Counting the bound states of the well e^(−r) + r e^(−2r)

In the continuum in three dimensions, H = −∇² + V(r) (ħ = 1, mass ½), with V(r) = −80(e^(−r) + r e^(−2r)). For E = 0, −10 and −30, limit the number N(ℓ) of levels below E with angular momentum ℓ, and the total Σ(2ℓ + 1)N(ℓ).

Limits and their constants are rounded outwards to the digits shown (lower ones down, upper ones up), before being turned into whole counts. The tables' limits and the percentages come from the printed numbers.

In t = ln r, N(ℓ) counts the levels of −d²/dt² − q below −λ², where λ = ℓ + ½ and q = r²(E − V). At E = 0, q = 80r²e^(−r) + 80r³e^(−2r), which peaks at r ≈ 1.8. As q ≤ 55.6 ≤ 7.5², only ℓ ≤ 6 can count (Hardy). Each nodal interval needs its own share of ∫q₊^p dt, where q₊ = max(q, 0) (Bargmann for p = 1, otherwise Glaser–Martin–Grosse–Thirring):
∫q₊ dt = 100, times 1/2, gives N ≤ 50.00/λ
∫q₊² dt = 623975/162 ≈ 3851.7, times 3/16, gives N ≤ 722.2/λ³
∫q₊⁴ dt ≈ 8331700, times 945/8192, gives N ≤ 961200/λ⁷
∫√q₊ dt ≈ 19.752, times 2/π, gives N ≤ 12.58, as V is monotonic (Calogero–Cohn)
Solvable wells in t, with y ∝ r^b, give both limits. Pöschl and Teller's c + Ay/(1 + y)² has ⌈(√(A + b²/4) − 2√(λ² − c))/b − ½⌉ levels. A negative count means none. Interval arithmetic proves:
(a) Aimed at ℓ = 4, y = (r/1.7)^(3/2) allows q ≥ −35.25 + 352y/(1 + y)², so N ≥ ⌈12.017 − 4√(λ² + 35.25)/3⌉.
(b) Aimed at ℓ = 0, y = (r/1.5)² allows q ≥ −5.35 + 212y/(1 + y)², so N ≥ ⌈6.797 − √(λ² + 5.35)⌉.
(c) Aimed at ℓ = 4, y = (r/1.7)^(5/2) allows q ≤ 7.34 + 216y/(1 + y)², so N ≤ ⌈5.400 − 4√(λ² − 7.34)/5⌉ for λ² > 7.34.
(d) Aimed at ℓ = 0, y = (r/1.7)² allows q ≤ 232y/(1 + y)², so N ≤ ⌈7.133 − λ⌉.
The table has the three integral limits that depend on λ, which are to be rounded down, and the lettered ones, which are to be rounded up. Then come the range that all the limits prove, Calogero and Cohn's included, and the true N from a validated node count.
ℓ | p=1 | p=2 | p=4 | (a) | (b) | (c) | (d) | proved | N
0 | 100 | 5780 | 124000000 | 4.07 | 4.43 | none | 6.64 | 5–7 | 6
1 | 33.4 | 214 | 56300 | 3.85 | 4.04 | none | 5.64 | 5–6 | 5
2 | 20.0 | 46.3 | 1580 | 3.42 | 3.39 | none | 4.64 | 4–5 | 5
3 | 14.3 | 16.9 | 150 | 2.82 | 2.60 | 3.63 | 3.64 | 3–4 | 4
4 | 11.2 | 7.93 | 25.8 | 2.08 | 1.73 | 2.53 | 2.64 | 3 | 3
5 | 9.10 | 4.35 | 6.32 | 1.22 | 0.83 | 1.58 | 1.64 | 2 | 2
6 | 7.70 | 2.63 | 1.97 | 0.27 | −0.11 | 0.68 | 0.64 | 1 | 1
The total, 136, is bracketed by 5 + 15 + 20 + 21 + 27 + 22 + 13 = 123 and 7 + 18 + 25 + 28 + 27 + 22 + 13 = 140. For ℓ ≤ 6, Bargmann alone allows 686, and all the integrals 312. Numerically, as λ rises from ½, N drops at λ ≈ 1.2381, 2.5101, 3.6943, 4.8198, 5.9030 and 6.9543. These have Σλ ≈ 25.1196 and Σλ³ ≈ 722.117, which are 50% and 99.99% of their Lieb–Thirring limits, 50.00 and 722.2.

At E = −10, q = 10r²(−1 + 8e^(−r) + 8r e^(−2r)), which peaks at r ≈ 1.3 and vanishes at 2.29. As q ≤ 33.04 ≤ 6.5², only ℓ ≤ 5 can count. The integrals are about 43.831, 1009.2, 776286 and 11.270, so N ≤ 21.92/λ, 189.3/λ³, 89550/λ⁷ and 7.18.
Morse's c + A(2y − y²) has ⌈(√A − √(λ² − c))/|b| − ½⌉ levels.
(a) Aimed at ℓ = 4, y = (r/1.3)^(5/4) allows q ≥ −7.4 + 40(2y − y²), so N ≥ ⌈4.559 − 4√(λ² + 7.4)/5⌉.
(b) Aimed at ℓ = 0, y = (r/1.4)^(3/2) allows q ≥ −0.57 + 30(2y − y²), so N ≥ ⌈3.151 − 2√(λ² + 0.57)/3⌉.
(c) Aimed at ℓ = 4, y = (r/1.2)⁴ allows q ≤ 13.15 + 88y/(1 + y)², so N ≤ ⌈1.898 − √(λ² − 13.15)/2⌉ for λ² > 13.15.
(d) Aimed at ℓ = 0, y = (r/0.98)^(5/2) allows q ≤ 0.14 + 168y/(1 + y)², so N ≤ ⌈4.709 − 4√(λ² − 0.14)/5⌉.
ℓ | p=1 | p=2 | p=4 | (a) | (b) | (c) | (d) | proved | N
0 | 43.9 | 1520 | 11500000 | 2.34 | 2.54 | none | 4.45 | 3–5 | 3
1 | 14.7 | 56.1 | 5250 | 2.07 | 2.03 | none | 3.55 | 3–4 | 3
2 | 8.77 | 12.2 | 147 | 1.60 | 1.40 | none | 2.74 | 2–3 | 2
3 | 6.27 | 4.42 | 13.92 | 1.01 | 0.76 | none | 1.93 | 2 | 2
4 | 4.88 | 2.08 | 2.40 | 0.35 | 0.10 | 0.57 | 1.13 | 1 | 1
5 | 3.99 | 1.14 | 0.59 | −0.35 | −0.56 | −0.16 | 0.32 | 0 | 0
The total, 45, is bracketed by 3 + 9 + 10 + 14 + 9 = 45 and 5 + 12 + 15 + 14 + 9 = 55.

At E = −30, q = 10r²(−3 + 8e^(−r) + 8r e^(−2r)), which peaks at r ≈ 0.81 and vanishes at 1.28. As q ≤ 12.09 ≤ 3.5², only ℓ ≤ 2 can count. The integrals are about 14.1402, 116.906, 11893 and 6.1685, so N ≤ 7.071/λ, 21.92/λ³, 1372/λ⁷ and 3.93.
(a) Aimed at ℓ = 0, y = (r/0.81)^(3/2) allows q ≥ −1 + 12(2y − y²), so N ≥ ⌈1.809 − 2√(λ² + 1)/3⌉.
(b) Aimed at ℓ = 2, y = (r/0.75)⁴ allows q ≤ 3.54 + 37.6y/(1 + y)², so N ≤ ⌈1.113 − √(λ² − 3.54)/2⌉ for λ² > 3.54.
(c) Aimed at ℓ = 0, y = (r/0.69)^(5/2) allows q ≤ 0.09 + 52y/(1 + y)², so N ≤ ⌈2.428 − 4√(λ² − 0.09)/5⌉.
ℓ | p=1 | p=2 | p=4 | (a) | (b) | (c) | proved | N
0 | 14.2 | 176 | 176000 | 1.06 | none | 2.11 | 2–3 | 2
1 | 4.72 | 6.50 | 80.3 | 0.60 | none | 1.26 | 1–2 | 1
2 | 2.83 | 1.41 | 2.25 | 0.01 | 0.29 | 0.45 | 1 | 1
The total, 10, is bracketed by 2 + 3 + 5 = 10 and 3 + 6 + 5 = 14.